A bulk donor with uniaxial chiral spin–orbit coupling, in a Zeeman field

In effective atomic units, H = ½p² + 1.5(σ_xp_x + σ_yp_y) + ½σ_zp_z − ½σ_z − 1/r, with Pauli matrices σ. Enclose E, the lowest level with J_z = L_z + σ_z/2 = 1/2, in the 3D continuum.

Bounds, including intermediate ones, are rounded outwards (lower ones down, upper ones up). Gaps and percentages come from the printed numbers.

Without the attraction, H₀ has the lowest band ½p² − √((1.5p_x)² + (1.5p_y)² + (½p_z − 0.5)²). At its minimum the spin makes an angle with the field whose cosine is 0.25, and the energy is E₀ = −1.5²/2 − 0.5²/4 = −1.1875.

Absorbing the coupling into a matrix gauge field costs at most (0.25 + 2.25 + 2.25)/2, so the diamagnetic inequality gives E ≥ −0.5 − 2.375 − 0.5 = −3.375. Giving 0.2p² to the attraction puts its lowest level in this sector, n = 1, at −0.5/0.4. Then the band of H₀ − 0.2p² starts at −1.5²/1.2 − 0.6·0.5²/4 = −1.9125. Together, E ≥ −3.1625. From above, the trial function e^(−λr) with nℓ, m, spin = 1s, 0, ↑ has ⟨H⟩ = 0.5λ² − λ − 0.5, and λ = 1 gives E ≤ −1.

To prove E ≥ ε, show that H − ε has no negative eigenvalue. For a share t of the kinetic energy, write H − ε = [t(p² + λ²)/2 − 1/r] + W. The bracket is diagonal in the Sturmians, which are Coulomb functions with the common exponent λ and ⟨1/r⟩ = 1, here times i^ℓ. Its entries are tλn − 1, with n = radial nodes + ℓ + 1, so only the first few are negative. If W ≥ 0, then W ≥ WP(PWP)⁻¹PW for any projector P (Aronszajn), and with P on a few Sturmians that leaves a finite matrix. For one function φ, with w = ⟨s, Wφ⟩ on each Sturmian s, the determinant changes sign, so that one negative eigenvalue is lifted, if ⟨φ, Wφ⟩ + Σw²/(tλn − 1) < 0. Sturmians left out of a table have w = 0.

Take t = 0.34, λ = 2.2 and ε = −2.57. Then the band of H₀ − 0.17p² starts at −1.5²/1.32 − 0.66·0.5²/4 ≥ −1.74580. That is at least ε + tλ²/2 = −1.7472, so W ≥ 0. For the single Sturmian φ with nℓ, m, spin = 1s, 0, ↑,
  Wφ = [1.452/r + 0.15 + 1.5(σ_xp_x + σ_yp_y) + ½σ_zp_z − ½σ_z]φ.
The table has each operator's element between s and φ at λ = 1. By scaling, w is their sum with the weights 0.15/2.2 ≈ 0.068182, 1.5, 0.5 and −0.5/2.2 ≈ −0.22727, plus 1.452 for s = φ.
s (nℓ, m, spin) | overlap | σ_xp_x + σ_yp_y | σ_zp_z | σ_z | w | tλn − 1 | w²/(tλn − 1)
1s, 0, ↑ | 1 | 0 | 0 | 1 | 1.293 | −0.252 | −6.634
2s, 0, ↑ | −√2/2 | 0 | 0 | −√2/2 | 0.1125 | 0.496 | 0.02552
2p, 1, ↓ | 0 | −1 | 0 | 0 | −1.500 | 0.496 | 4.536
2p, 0, ↑ | 0 | 0 | √2/2 | 0 | 0.3536 | 0.496 | 0.2521
The last column and ⟨φ, Wφ⟩ = 1.293 add up to −0.53 < 0. That lifts the bracket's only negative entry, so E ≥ −2.57.

A mixture φ = Σ c·s does better, at t = 0.33, λ = 1.8 and ε = −2.29. Then the band of H₀ − 0.165p² starts at −1.5²/1.34 − 0.67·0.5²/4 ≥ −1.72098. That covers ε + tλ²/2 = −1.7554. With ⟨X⟩ for ⟨s, Xφ⟩ at λ = 1.8,
  w = ⟨s, Wφ⟩ = 1.206·n·c + 0.67⟨1⟩ + 1.5⟨σ_xp_x + σ_yp_y⟩ + 0.5⟨σ_zp_z⟩ − 0.5⟨σ_z⟩.
s (nℓ, m, spin) | c | ⟨1⟩ | ⟨σ_xp_x + σ_yp_y⟩ | ⟨σ_zp_z⟩ | ⟨σ_z⟩ | w | tλn − 1 | w²/(tλn − 1)
1s, 0, ↑ | 8 | 4.444 | −3.000 | −0.7071 | 4.444 | 5.550 | −0.406 | −75.87
2s, 0, ↑ | 0 | −3.143 | 0 | 0 | −3.143 | −0.5343 | 0.188 | 1.518
2p, 1, ↓ | 3 | 3.3333 | −8.0000 | 0 | −3.3333 | −0.8640 | 0.188 | 3.971
2p, 0, ↑ | −1 | −1.111 | 0 | 5.657 | −1.111 | 0.2276 | 0.188 | 0.28
3s, 0, ↑ | 0 | 0 | 1.732 | 0.4082 | 0 | 2.802 | 0.782 | 10.04
3p, 1, ↓ | 0 | −1.667 | 0 | 0 | 1.667 | −1.950 | 0.782 | 4.863
3p, 0, ↑ | 0 | 0.5556 | 0 | 0 | 0.5556 | 0.09445 | 0.782 | 0.011
3d, 1, ↓ | 0 | 0 | 1.4142 | −3.0000 | 0 | 0.6213 | 0.782 | 0.4936
3d, 0, ↑ | 0 | 0 | 2.449 | −1.155 | 0 | 3.096 | 0.782 | 12.26
Here Σ cw = 41.58 and the last column sums to −42.43. Their total is negative, so E ≥ −2.29.

Now P takes all Sturmians with n ≤ N. The upper bound is Rayleigh–Ritz's in the same shells, with its own λ, and both are checked in interval arithmetic.
N | functions | λ | t | lower | upper | gap/binding | seconds, given λ
1 | 1 | 2.3 | 0.32 | −2.55 | −1.0 | 1.7 | 0.009
2 | 4 | 2.1 | 0.28 | −2.26 | −1.94 | 0.34 | 0.009
3 | 9 | 2.1 | 0.266 | −2.167 | −2.060 | 0.11 | 0.01
5 | 25 | 2.1 | 0.257 | −2.1276 | −2.1212 | 0.0068 | 0.01
7 | 49 | 2.1 | 0.256 | −2.12531 | −2.12497 | 3.6e-4 | 0.02
10 | 100 | 2.1 | 0.256 | −2.12518591 | −2.1251831 | 3.0e-6 | 0.03
14 | 196 | 2.1 | 0.25 | −2.1251849141 | −2.1251849085 | 6.0e-9 | 0.04
The binding energy obeys 0.9376849085 ≤ E₀ − E ≤ 0.9376849141, and relative gaps use its lower end. The earlier lower bounds fall short of the best upper one by 133% (diamagnetic inequality), 111% (shared kinetic energy), 47% (one-function projection) and 18% (mixture).

Perturbation theory from −1/2 adds −0.5 at first order, and −2.375 (ℓ = 1) at second order. Its total, −3.38, is below the best lower bound by 134% of the binding energy.

Keeping only the lowest angular momenta, at N = 7 and the same λ, with t searched afresh:
max ℓ | its weight in ψ at N = 14 (uncertified) | lower | upper
0 | 0.6087 | −2.55 | −0.9
1 | 0.3113 | −2.225 | −2.00
2 | 0.0604 | −2.159 | −2.087
3 | 0.0159 | −2.1305 | −2.1193
4 | 0.0029 | −2.1266 | −2.1233

The best Ritz function's moments (uncertified), with the first trial's in brackets, are ⟨1/r⟩ ≈ 1.48 (1.00), ⟨r⟩ ≈ 0.966 (1.50), ⟨σ_xp_x + σ_yp_y⟩ ≈ −1.54 (0), ⟨σ_zp_z⟩ ≈ −0.150 (0) and ⟨σ_z⟩ ≈ 0.384 (1.00).

Other levels, bounded the same way:
sector | level | lower | upper | level − E ≥ | ≤
J_z = −1/2 | 1 | −1.96908 | −1.96906 | 0.15610 | 0.15613
J_z = 3/2 | 1 | −1.66094 | −1.66093 | 0.46424 | 0.46426
J_z = −3/2 | 1 | −1.61779 | −1.61778 | 0.50739 | 0.50741

The sector's lowest level of H + gσ_z is concave in g, and its slope is the mean ⟨σ_z⟩. So the chords between lower bounds at ±g and E ≤ −2.1251849085 enclose that mean.
g | lower at g | lower at −g | mean ≥ | ≤
0.1 | −2.0889263849 | −2.1656017407 | 0.362 | 0.405
0.01 | −2.1213693018 | −2.1290421215 | 0.3815 | 0.3858
0.002 | −2.1244184590 | −2.1259530331 | 0.38322 | 0.38407